A Delsarte–Yudin test of the axes through a cyclic code of length 70 and dimension 9 over GF(2) as a ground state of 1/(r² + 2) on ℝP⁶⁹

N = 256 undirected axes in ℝ⁷⁰ act as classical particles. Two at an angle θ have the distance r = sin θ. The energy E sums 1/(r² + 2) over all 32640 pairs, and E₀ is its minimum. The candidate is the axes through the sequences of length 70 over GF(2) that obey the linear recurrence with characteristic polynomial z⁹ + z⁸ + z⁷ + z⁵ + z⁴ + z³ + z² + 1, with each symbol replaced by ±1 and the whole vector normalized.

Bounds are rounded outwards (lower ones down, upper ones up). Unlike other decimals, differences from a bound (also as percentages) use its printed value.

Words that differ in w places have the inner product 1 − (1/35)w. The code is linear, and listing it gives each word's partners as 5 at w = 14, 10 at w = 28, 7 at w = 30, 35 at w = 32, 70 at w = 34, 256 at w = 35, 70 at w = 36, 35 at w = 38, 7 at w = 40, 10 at w = 42, 5 at w = 56, 1 at w = 70. Opposite points share an axis, so the counts at ± each inner product are added and halved.

With t = cos²θ, a pair has f(t) = 1/(3 − t). The zonal polynomials of ℝP⁶⁹ are P₁ = (70t − 1)/69, P₂ = (1776t² − 144t + 1)/1633, P₃ = (146224t³ − 28120t² + 1110t − 5)/119209, … Decimals are calculated from unrounded values, and then rounded.
t | partners n | f | P₁ | P₂ | P₃
0 | 128 | 1/3 | −1/69 | 1/1633 | −5/119209
1/1225 | 70 | 1225/3674 | −11/805 | 0.00054111 | −3.4499×10⁻⁵
9/1225 | 35 | 1225/3666 | −17/2415 | 2.3212×10⁻⁵ | 1.4221×10⁻⁵
1/49 | 7 | 49/146 | 1/161 | −2879/3920833 | 6.0265×10⁻⁵
1/25 | 10 | 25/74 | 3/115 | −1199/1020625 | 3.1594×10⁻⁵
9/25 | 5 | 25/66 | 121/345 | 0.10982 | 0.029968
So E/N = ½ Σ n f = 42.66165. The candidate's structure factors S_k = 1 + Σ n P_k are S₁ = 0, S₂ = 1.6493, S₃ = 1.1433, so it's a 1-design. Any configuration's S_k are sums of squares, and for h = Σ c_k P_k,
2E/N = 256c₀ − h(1) + Σ n (f − h) + Σ_(k≥1) c_k S_k.
A bound needs h ≤ f and c₁, c₂, … ≥ 0.

With S₁ = 0 the 255 partners have the mean t = 31/2975, so Jensen's inequality suggests a tangent nearby. At t = 1/50, f = 50/149 and f′ = 2500/22201, so the tangent is h = 52050/155407 + (17250/155407) P₁. The slack f − h = (2500/22201)(t − 1/50)²/(3 − t) is nonnegative on [0, 1). Hence E₀/N ≥ (256c₀ − h(1))/2 = (256 × 52050/155407 − 9900/22201)/2, and
42.6476 ≤ E₀/N ≤ 42.6617.

These bounds differ by 0.0141, which is 32% of the 0.0436 saved over random positions. Of the slack, 6.9% comes from t = 0, 3.5% from t = 1/1225, 0.8% from t = 9/1225, under 0.1% from t = 1/49, 0.5% from t = 1/25 and 88.3% from t = 9/25.